Weighted clusters for the mixed-spin (1/2, 1) Heisenberg model on the doubly decorated honeycomb lattice, J = (1, −1)

Spins 1/2 (A sites) and 1 (B sites) sit on the infinite honeycomb lattice with two extra sites in a row on every bond. Its 2D cell has eight sites (A1, A2, B1 to B6), and B6(−1,0) is B6 shifted by (−1,0) cells. Each cell's nine bonds form two symmetry classes:
class 1, J₁ = 1: A1–B1, A1–B2, A1–B3, A2–B4, A2–B5, A2–B6 (making three-arm stars)
class 2, J₂ = −1: B1–B4, B2–B6(−1,0), B3–B5(0,−1) (making dimers)
H = Σ J Sᵢ·Sⱼ counts each bond once, with ħ = 1. Bound the ground-state energy per site, e.

Bounds are rounded outwards (lower ones down, upper ones up), and a tiny safety margin can shift even round values. Gaps and percentages come from the printed numbers.

Let c₁, c₂ be the means of ⟨S·S⟩ over each class. Then e = 0.75 c₁ − 0.375 c₂. Adding angular momenta shows −c₂ ≥ −1 on a bond and 3c₁ ≥ −2 on a three-arm star (A1, B1, B2, B3). Multiplying by 0.375 and 0.25 and summing gives e ≥ −0.8750.

Any state bounds e from above. These repeat a unit along the given cell vectors, perhaps with commuting or disjoint gates on top, so that interval arithmetic can evaluate them on the infinite lattice.
optimized unit | repeated by | e ≤
eight unentangled spins | (1,0) (0,1) | −0.75 + 10⁻⁶
eight spins with 9 commuting gates exp(−iθSᶻSᶻ), one a bond, in local axes | (1,0) (0,1) | −0.8443
one 10-site and two 7-site clusters | (1,1) (1,−2) | −0.8292
one 8-site cluster joined by two 3-site gates | (1,0) (0,1) | −0.8502

For Anderson's cluster bound, spread one cell's total couplings, 6 for c₁ and −3 for c₂, over the matching terms in a cluster, to make an operator W. Averaged over its symmetry copies, ⟨W⟩ = 8e in the ground state, so e ≥ λ/8 for its lowest eigenvalue λ. The weights can be tuned, and other terms added with weights that cancel over equivalent places, since neither changes that average. These are six of 17 clusters tried with tuned weights, each the best trade-off of bound and simplicity in its size range, except V, picked as a weaker contrast:
I, a class-2 bond with its two neighbours: B1, B4, A1, A2
II, A1 with its three neighbours and one further site: A1, B1, B4, B2, B3
III, A1 with its three neighbours and three further sites: A1, B1, B2, B3, B4, B5(0,−1), B6(−1,0)
IV, a class-2 bond with its two neighbours and four further sites: B1, B4, A1, A2, B2, B3, B5, B6
V, A1 with two of its three neighbours and six further sites: A1, B2, B3, B5(0,−1), B6(−1,0), A2(−1,0), A2(0,−1), B4(−1,0), B4(0,−1)
VI, A1 with its three neighbours and six further sites: A1, B1, B4, A2, B2, B3, B5(0,−1), B6(−1,0), B5, B6

The table has certified lower bounds on e, with the number of free weights in brackets. The gap is from a row's best bound to the best trial state's energy, relative to that energy's magnitude, 0.8502.
cluster | sites | bonds by class | equal weights | tuned weights | added pair terms | added four-site terms | gap | seconds
I | 4 | 2+1 | −1.0246 | none free | none free | none free | 21% | <0.1
II | 5 | 3+1 | −0.8656 | −0.8636 (1) | −0.8636 (3) | −0.8636 (4) | 1.6% | <0.1
III | 7 | 3+3 | −0.8610 | none free | none free | none free | 1.3% | <0.1
IV | 8 | 6+1 | −0.8621 | −0.8580 (1) | −0.8576 (3) | −0.8576 (4) | 0.87% | 0.3
V | 9 | 6+2 | −0.9035 | −0.8989 (2) | −0.8955 (8) | −0.8954 (26) | 5.3% | 1
VI | 10 | 6+3 | −0.8598 | −0.8572 (4) | −0.8521 (22) | not run | 0.22% | 5
On VI, tuned weights close 27% of the gap from −0.8598 and added pair terms 53%. The 8 sites of IV beat the 9 of V by 0.0378.

Number the sites of IV from 1 to 8. Each row's terms share its weight evenly.
for | terms | equal weight | mean in a ground state of that W | tuned weight
c₁ | 1–3, 2–4 | 2 | −0.575 | 2.5
c₁ | 3–5, 3–6, 4–7, 4–8 | 4 | −0.696 | 3.5
c₂ | 1–2 | −3 | 0.987 | −3
Equal weights let c₁ be −0.696 on 3–5 but −0.575 on the equivalent 1–3. Tuning gives these two terms the weights 0.88 and 1.3, and both means become −0.655 in a mixture of the tuned W's lowest states. For total Sᶻ = 3, 4, 5, 6, 7, W's lowest levels are −6.8636, −6.8636, −6.8636, −3.5185, 0.0000, and no other sector goes below the least of them. With these rounded weights, interval Cholesky factorization proves W ≥ −6.8636, so e ≥ −0.8580.

That optimum still tells apart operators that the lattice makes equivalent. Added terms equalize the set below, the best of up to four tried, using one of the two further free weights.
added terms | mean beforehand | weight
S·S on 1–5, 1–6, 2–7, 2–8 | 0.994 | −0.6
S·S on 5–6, 7–8 | 1.000 | 0.6
The three earlier weights are now 2.5, 3.5, −3. With this rounding, W ≥ −6.8604, so e ≥ −0.8576, a gain of 0.0004.

The best lower bound is the table's entry for VI with added pair terms, whose certificate isn't printed. So −0.8521 ≤ e ≤ −0.8502. Quantum Monte Carlo on 800 sites at temperature 1/20 gives an uncertified −0.8501 ± 0.0001, which is 0.0001 above the upper bound, but within its error of it.

Retuning cluster IV, without added terms, at other values of J₂ gives these bounds, beside its uncertified means:
J₂ | e ≥ | c₁ | c₂
−1.75 | −1.1347 | −0.65 | 0.99
−1.5 | −1.0421 | −0.65 | 0.99
−1.25 | −0.9499 | −0.65 | 0.98
−0.75 | −0.7666 | −0.66 | 0.97
−0.5 | −0.6761 | −0.66 | 0.96
0 | −0.5001 | −0.67 | −0.54
Used as a trial state at another J₂, the original ground state has energy e + (0.375 c₂)(J₂ + 1), which can't be below that row's bound. Since e ≤ −0.8502, J₂ = 0 gives c₂ ≥ (−0.5001 + 0.8502)/0.375 ≥ 0.933.